Bounds on the magnetization curve of the spin-1/2 Heisenberg antiferromagnet on the line graph of the Cairo pentagonal lattice, J = (1, 1, 1/2, 1/2)

Spins 1/2 sit on the infinite line graph of the Cairo pentagonal lattice (a site on each of its bonds, with two sites joined if those bonds meet). Its 2D cell has ten sites (A1 to A8, B1, B2), and B2(−1,0) is B2 shifted by (−1,0) cells. Each cell's 24 bonds form four symmetry classes:
class 1, J₁ = 1: A1–A5, A1–A8, A2–A3, A2–A6, A3–A4, A4–A6, A5–A7, A7–A8 (making squares)
class 2, J₂ = 1: A1–A7, A2–A4, A3–A6, A5–A8 (making dimers)
class 3, J₃ = 1/2: A1–B1, A2–B1, A3–B2(−1,0), A4–B1(0,−1), A5–B2, A6–B2, A7–B1(1,0), A8–B2(0,1) (making four-arm stars)
class 4, J₄ = 1/2: A1–A2, A3–A5(−1,0), A4–A7(−1,−1), A6–A8(0,−1) (making dimers)
H = Σ J Sᵢ·Sⱼ − h Σ Sᶻᵢ counts each bond once, with ħ = 1. Bound the ground-state energy per site e at every h ≥ 0, and the field h* at which all spins become polarized.

Decimal bounds and ranges are rounded outwards (lower ends down, upper ends up). Gaps come from the rounded bounds.

Let c₁, c₂, c₃, c₄ be the mean of ⟨S·S⟩ over each class, and m that of ⟨Sᶻ⟩, which by site letter is m = (4/5)m(A) + (1/5)m(B). Then e = (4/5)c₁ + (2/5)c₂ + (2/5)c₃ + (1/5)c₄ − hm. A piece with total spin T has Tᶻ ≤ T, so any rising line under its levels, plotted against T, is an operator inequality in Tᶻ. Averaged over the piece's symmetry copies, it holds for these means in any state. S₁, S₂, … are a piece's spins as listed, and a sum of spins shares its letter with its quantum number.

The bond A1–A5 has levels −3/4, 1/4 at T = 0, 1, so c₁ ≥ max[−3/4, 2m(A) − 3/4].
The bond A1–A7 likewise gives c₂ ≥ max[−3/4, 2m(A) − 3/4].
The bond A1–B1 likewise gives c₃ ≥ max[−3/4, m(A) + m(B) − 3/4].
The bond A1–A2 likewise gives c₄ ≥ max[−3/4, 2m(A) − 3/4].
(a) On the triangle {A1, A7, A8}, T = S₁+S₂+S₃ gives S₁·S₂ + S₁·S₃ + S₂·S₃ = (1/2)T(T+1) − 9/8. Its lowest level for each T is −3/4, 3/4 at T = 1/2, 3/2, and Tᶻ averages to 3m(A). So
  2c₁ + c₂ ≥ max[−3/4, (9/2)m(A) − 3/2].
(b) The triangle {A1, A2, B1} has the levels of (a), and Tᶻ averages to 2m(A) + m(B). So
  2c₃ + c₄ ≥ max[−3/4, 3m(A) + (3/2)m(B) − 3/2].

Minimizing e under these, with c₁ ≤ 1/4, c₂ ≤ 1/4, c₃ ≤ 1/4, c₄ ≤ 1/4, |m(A)| ≤ 1/2 and |m(B)| ≤ 1/2, gives a broken line:
h | optimal c₁, c₂, c₃, c₄ | optimal m(A), m(B) | e ≥
0 to 3/2 | −1/6, −5/12, −1/6, −5/12 | 1/6, 1/6 | −9/20 − (1/6)h
3/2 to 3 | −1/6, −5/12, 1/12, −5/12 | 1/6, 1/2 | −7/20 − (7/30)h
above 3 | 1/4, 1/4, 1/4, 1/4 | 1/2, 1/2 | 9/20 − (1/2)h
As e is concave in h, and its slope is at least −1/2, only the corners need proof, each by a positive combination of the inequalities:
  h = 0: e = (2/5)(2c₁ + c₂) + (1/5)(2c₃ + c₄) ≥ −3/10 − 3/20 = −9/20
  h = 3/2: e = (4/15)(2c₁ + c₂) + (1/15)(4c₁ + 2c₂ − 9m(A)) + (1/10)(4c₃ + 2c₄ − 6m(A) − 3m(B)) ≥ −1/5 − 1/5 − 3/10 = −7/10
  h = 3: e = (3/10)(−m(B)) + (1/5)(4c₁ + 2c₂ − 9m(A)) + (1/10)(4c₃ + 2c₄ − 6m(A) − 3m(B)) ≥ −3/20 − 3/5 − 3/10 = −21/20

Trial states give upper bounds. In the cone state the spins have azimuth 0° at A1, 120° at A2, 300° at A3, 0° at A4, 180° at A5, 180° at A6, 120° at A7, 300° at A8, 240° at B1, 60° at B2 in every cell, and one polar angle θ. So e ≤ −(7/40) sin²θ + (9/20) cos²θ − (1/2)h cos θ, which is least at cos θ = (2/5)h, up to 1.
State 1 has each class-2 bond at its lowest level with T = Tᶻ = 0, and the other spins up: c₁ = 0, c₂ = −3/4, c₃ = 0, c₄ = 0 and m = 1/10, so e ≤ −3/10 − (1/10)h.
State 2 has all spins up: c₁ = 1/4, c₂ = 1/4, c₃ = 1/4, c₄ = 1/4 and m = 1/2, so e ≤ 9/20 − (1/2)h.

The pieces are added one at a time below. Gaps are relative to 0.300, the size of the trial energy at h = 0. The last column is what the inequalities allow once e is at most the trial energy, before that is rounded.
h | e ≥ from bonds | with (a) | with (b) | e ≤ | gap | m over its saturated value
0 | −1.350 | −0.750 | −0.450 | −0.300 (state 1) | 50% | ≤ 0.50
0.5 | −1.350 | −0.750 | −0.534 | −0.350 (state 1) | 61% | ≤ 0.56
1 | −1.350 | −0.784 | −0.617 | −0.400 (state 1) | 72% | ≤ 0.65
1.5 | −1.350 | −0.834 | −0.700 | −0.450 (state 1) | 83% | ≤ 0.80
2 | −1.350 | −0.884 | −0.817 | −0.575 (cone) | 81% | 0.12 to 0.95
2.5 | −1.400 | −1.000 | −0.934 | −0.800 (state 2) | 45% | 0.28 to 1.00

Above h = 3 the lower bound equals the polarized state's energy, so h* ≤ 3. The cone is lower than that state up to h = 5/2. Small tilts εu, with u = 0, 0, 1, 0, −1, −1, 0, 1, 0, 0 on A1, A2, A3, A4, A5, A6, A7, A8, B1, B2, do better. As Σ(uᵢ − uⱼ)² is 8, 8, 4 and 8 by class, they change a cell's energy by ε²/2 times hΣSᵢuᵢ² − ΣJSᵢSⱼ(uᵢ − uⱼ)² = 2h − 11/2, which is negative for h < 11/4. So 2.750 ≤ h* ≤ 3.000.